Casimir bounds for a Heisenberg magnet on an infinite decorated chain of four sites per cell

Site i has spin sᵢ and spin vector Sᵢ (ħ = 1). H is the sum of h over all shifts of the site numbers by multiples of 4. Enclose the ground-state energy per cell, e₀, for
  (a) h = 2S₁·S₂ + 4S₁·S₃ + 4S₁·S₄ + 4S₂·S₃ + S₃·S₅ + 4S₃·S₈ + 4S₄·S₅ + 4S₄·S₆, with all spins 1/2
  (b) h = −S₁·S₂ + 2S₁·S₃ + 2S₁·S₄ + 2S₂·S₃ + 2S₃·S₅ + 2S₃·S₈ − S₄·S₅ + 2S₄·S₆, with spin 1/2 on sites 1 and 4; 5/2 on sites 2 and 3
  (c) h = 3S₁·S₂ + 2S₁·S₃ + S₁·S₄ + 2S₂·S₃ + 3S₃·S₅ + S₃·S₈ + 3S₄·S₅ + 3S₄·S₆, with all spins 1/2

(a) Giving each term its own lowest eigenvalue, e₀ ≥ −81/4. Larger blocks can do better, and the addition of angular momenta solves some of them. Translates of a term count as the same term.

If the spins of two groups of sites add up to p ≥ q, the scalar product of their spin vectors is at least −q(p + 1). Allowing stars (a site with some of its neighbours), write h as the sum of the left sides in
  S₅·(S₃ + S₄ + S₆ + S₇ + S₈) ≥ −(1/2)·(7/2) = −7/4
  S₆·(S₄ + S₅ + S₇) ≥ −(1/2)·(5/2) = −5/4
  2S₃·(S₁ + S₂) ≥ −2·(1/2)·2 = −2
  S₃·(S₁ + S₂ + S₈) ≥ −5/4
  3S₈·(S₃ + S₅ + S₉ + S₁₀) ≥ −3·(1/2)·3 = −9/2
The shared terms add up: 1 + 3 = 4 for S₄·S₅, S₁·S₄, S₄·S₆, S₃·S₈; 1 + 1 = 2 for S₁·S₂; 1 + 2 + 1 = 4 for S₁·S₃, S₂·S₃. So e₀ ≥ −43/4 = −10.75.

Over all pairs of a group with total spin S, Σ Sᵢ·Sⱼ = [S(S+1) − Σ sᵢ(sᵢ+1)]/2. Allowing fully connected groups, write h as the sum of the left sides in
  (1/2)S₅·(S₃ + S₄ + S₇ + S₈) ≥ −(1/2)·(1/2)·3 = −3/4
  (1/2)S₆·(S₄ + S₇) ≥ −(1/2)·(1/2)·2 = −1/2
  S₃·(S₁ + S₂) ≥ −(1/2)·2 = −1
  (1/2)S₃·(S₁ + S₂ + S₅ + S₈) ≥ −3/4
  (7/2)S₈·(S₃ + S₅ + S₉ + S₁₀) ≥ −(7/2)·(1/2)·3 = −21/4
  2[S₁·S₂ + S₁·S₃ + S₂·S₃] ≥ 2(3/4 − 3·(3/4))/2 = −3/2
Here 1/2 + 1/2 = 1 for S₃·S₅; 1/2 + 7/2 = 4 for S₄·S₅, S₁·S₄, S₄·S₆, S₃·S₈; 1/2 + 1 + 1/2 + 2 = 4 for S₁·S₃, S₂·S₃. So e₀ ≥ −39/4 = −9.75. Allowing bipartite blocks (two groups with every bond between them) gains nothing.

For an upper bound, take the state, repeated every four sites, with
  S₄ + S₇ (spin 1) and S₅ + S₆ (spin 1) coupled to spin 0, with scalar product −2
In a group of sites at its largest spin p, Sᵢ acts as sᵢ/p times the group's spin, and an inner bond gives sᵢsⱼ. A bond between separate factors of the state gives ⟨Sᵢᶻ⟩⟨Sⱼᶻ⟩. This gives ⟨h⟩ = 2·(1/4) + 4·(−1/2) + 4·(−1/2) + 4·(−1/2) + 4·(−1/2) = −15/2 = −7.5.

Hence −9.75 ≤ e₀ ≤ −7.5, a gap of 30% of the trial energy's depth below the spectrum's mean (at 0). A ring of 12 sites gives −7.949 (uncertified).

(b) Term by term, e₀ ≥ −69/2.

Allowing stars, write h as the sum of the left sides in
  −S₁·S₂ ≥ −5/4
  −S₄·S₅ ≥ −1/4
  2S₃·(S₁ + S₂ + S₅ + S₈) ≥ −2·(5/2)·5 = −25
  2S₄·(S₁ + S₆) ≥ −2·(1/2)·4 = −4
So e₀ ≥ −61/2 = −30.5. Allowing fully connected groups gains nothing. Allowing bipartite blocks gains nothing.

For an upper bound, take the state, repeated every four sites, with
  S₄ + S₇ (spin 3) and S₅ + S₆ (spin 3) coupled to spin 0, with scalar product −12
This gives ⟨h⟩ = −5/4 + 2·(−5/3) + 2·(−25/3) + 1/3 + 2·(−5/3) = −97/4 = −24.25.

Hence −30.5 ≤ e₀ ≤ −24.25, a gap of 26% of the trial energy's depth below the spectrum's mean (at 0).

(c) Term by term, e₀ ≥ −27/2.

Allowing stars, write h as the sum of the left sides in
  S₆·S₄ ≥ −(1/2)·(3/2) = −3/4
  S₅·(S₃ + S₄ + S₆) ≥ −(1/2)·(5/2) = −5/4
  S₅·(S₃ + S₄ + S₆ + S₇ + S₈) ≥ −(1/2)·(7/2) = −7/4
  S₆·(S₄ + S₅ + S₇) ≥ −5/4
  S₃·(S₁ + S₂ + S₅ + S₈) ≥ −(1/2)·3 = −3/2
  S₄·(S₅ + S₆) ≥ −1
Here 1 + 1 + 1 = 3 for S₄·S₆, S₃·S₅, S₄·S₅, S₁·S₂; 1 + 1 = 2 for S₁·S₃, S₂·S₃. So e₀ ≥ −15/2 = −7.5.

Allowing fully connected groups, write h as the sum of the left sides in
  2S₃·(S₁ + S₂ + S₅) ≥ −2·(1/2)·(5/2) = −5/2
  S₃·S₅ + S₃·S₈ + S₅·S₈ ≥ (3/4 − 3·(3/4))/2 = −3/4
  3[S₄·S₅ + S₄·S₆ + S₅·S₆] ≥ 3(3/4 − 3·(3/4))/2 = −9/4
Here 2 + 1 = 3 for S₃·S₅. So e₀ ≥ −11/2 = −5.5. Allowing bipartite blocks gains nothing.

For an upper bound, take the state, repeated every four sites, with
  the singlets S₃·S₅ = S₄·S₆ = −3/4
This gives ⟨h⟩ = 3·(−3/4) + 3·(−3/4) = −9/2 = −4.5.

Hence −5.5 ≤ e₀ ≤ −4.5, a gap of 22% of the trial energy's depth below the spectrum's mean (at 0). A ring of 12 sites gives −4.932.